A particle in a wavy disc with the harmonics 3, 4 and 6

A hard wall follows (ρ cos t, ρ sin t), with ρ = 1 + 0.05 cos 3t + 0.1 cos 4t − 0.02 cos 6t. Bound the lowest eigenvalue λ of the continuum −∇² inside.

Bounds, including those on the sums u and v, are rounded outwards (lower ones down, upper ones up). Percentages come from the printed bounds.

The area is 1.00645π, so Faber–Krahn gives λ ≥ 5.746. In polar coordinates, these two sums solve −∇²ψ = k²ψ exactly, for k = 2.4 and 2.53:

u = J₀(2.4r) − 0.03 J₁(2.4r) cos θ − 0.02 J₂(2.4r) cos 2θ + 0.32 J₃(2.4r) cos 3θ + 2 J₄(2.4r) cos 4θ − 0.26 J₅(2.4r) cos 5θ − 11 J₆(2.4r) cos 6θ − 16 J₇(2.4r) cos 7θ
v = J₀(2.53r) − 0.05 J₁(2.53r) cos θ + 0.08 J₂(2.53r) cos 2θ + 0.34 J₃(2.53r) cos 3θ + 1.5 J₄(2.53r) cos 4θ − 0.35 J₅(2.53r) cos 5θ − 6.5 J₆(2.53r) cos 6θ − 12 J₇(2.53r) cos 7θ

Along the part of the wall that symmetry doesn't repeat, with each term rounded to three decimals and left out if that gives zero:

t | r | u on the wall | v on the wall
0° | 1.130 | −0.148 − 0.013 − 0.009 + 0.082 + 0.193 − 0.007 − 0.073 − 0.021 = 0.004 | −0.209 − 0.019 + 0.039 + 0.096 + 0.171 − 0.012 − 0.057 − 0.022 = −0.013
15° | 1.085 | −0.099 − 0.014 − 0.008 + 0.053 + 0.085 − 0.002 + 0.004 = 0.019 | −0.162 − 0.021 + 0.033 + 0.063 + 0.075 − 0.003 + 0.004 = −0.011
30° | 0.970 | 0.040 − 0.014 − 0.004 − 0.058 + 0.003 + 0.031 + 0.007 = 0.005 | −0.025 − 0.022 + 0.018 − 0.052 + 0.005 + 0.025 + 0.007 = −0.044
45° | 0.865 | 0.181 − 0.012 − 0.032 − 0.078 + 0.002 − 0.003 = 0.058 | 0.117 − 0.020 − 0.039 − 0.070 + 0.003 − 0.003 = −0.012
60° | 0.880 | 0.160 − 0.009 + 0.004 − 0.047 − 0.041 − 0.001 − 0.018 − 0.002 = 0.046 | 0.096 − 0.014 − 0.016 − 0.057 − 0.037 − 0.002 − 0.014 − 0.002 = −0.046
75° | 1.015 | −0.016 − 0.004 + 0.008 − 0.046 + 0.068 − 0.004 + 0.010 = 0.016 | −0.081 − 0.006 − 0.032 − 0.055 + 0.060 − 0.007 + 0.011 = −0.110
90° | 1.120 | −0.137 + 0.009 + 0.187 + 0.069 = 0.128 | −0.199 − 0.038 + 0.166 + 0.055 = −0.016
105° | 1.085 | −0.099 + 0.004 + 0.008 + 0.053 + 0.085 + 0.006 − 0.016 = 0.041 | −0.162 + 0.006 − 0.033 + 0.063 + 0.075 + 0.010 − 0.017 = −0.058
120° | 0.980 | 0.028 + 0.008 + 0.004 + 0.061 − 0.060 + 0.002 − 0.033 + 0.004 = 0.014 | −0.038 + 0.013 − 0.018 + 0.072 − 0.054 + 0.003 − 0.026 + 0.004 = −0.044
135° | 0.935 | 0.086 + 0.012 + 0.039 − 0.102 − 0.002 + 0.004 = 0.037 | 0.020 + 0.019 + 0.046 − 0.092 − 0.004 + 0.005 = −0.006
150° | 0.970 | 0.040 + 0.014 − 0.004 − 0.058 − 0.003 + 0.031 − 0.007 = 0.013 | −0.025 + 0.022 + 0.018 − 0.052 − 0.005 + 0.025 − 0.007 = −0.024
165° | 1.015 | −0.016 + 0.015 − 0.008 − 0.046 + 0.068 + 0.001 − 0.003 = 0.011 | −0.081 + 0.023 + 0.032 − 0.055 + 0.060 + 0.002 − 0.003 = −0.022
180° | 1.030 | −0.034 + 0.015 − 0.009 − 0.068 + 0.142 + 0.005 − 0.044 + 0.012 = 0.019 | −0.100 + 0.023 + 0.037 − 0.080 + 0.127 + 0.008 − 0.035 + 0.012 = −0.008

A fine grid with a bound on the second derivative proves u ≥ 0.0032 and v ≤ −0.0055 on the whole wall. As v(0) = 1, a nodal domain of v lies inside, so λ ≤ 2.53² = 6.4009. If u were negative somewhere inside, that nodal domain would have the level 2.4², and so by Faber–Krahn an area of at least 1.004π. For r ≤ 0.1, |Jₘ(x)| ≤ (x/2)ᵐ/m! gives u ≥ J₀(0.24) − 0.004 > 0. The remaining area 0.99645π is too small. So u is positive, and by Barta λ ≥ 2.4² = 5.76. Linear programs for the coefficients, which must leave a margin for the gaps in the grid, give:

highest order | lower | upper | gap/upper | time
0 | 4.52 | 7.97 | 43% | 0.1 s
1 | 4.56 | 7.27 | 37% | 0.2 s
2 | 4.74 | 7.24 | 35% | 0.3 s
4 | 5.69 | 6.43 | 12% | 0.5 s
7 | 5.81 | 6.33 | 8.2% | 0.8 s
11 | 5.96 | 6.16 | 3.2% | 1.0 s
17 | 6.026 | 6.101 | 1.2% | 1.1 s

The best lower bound, 6.026, beats Faber–Krahn by 4.9%.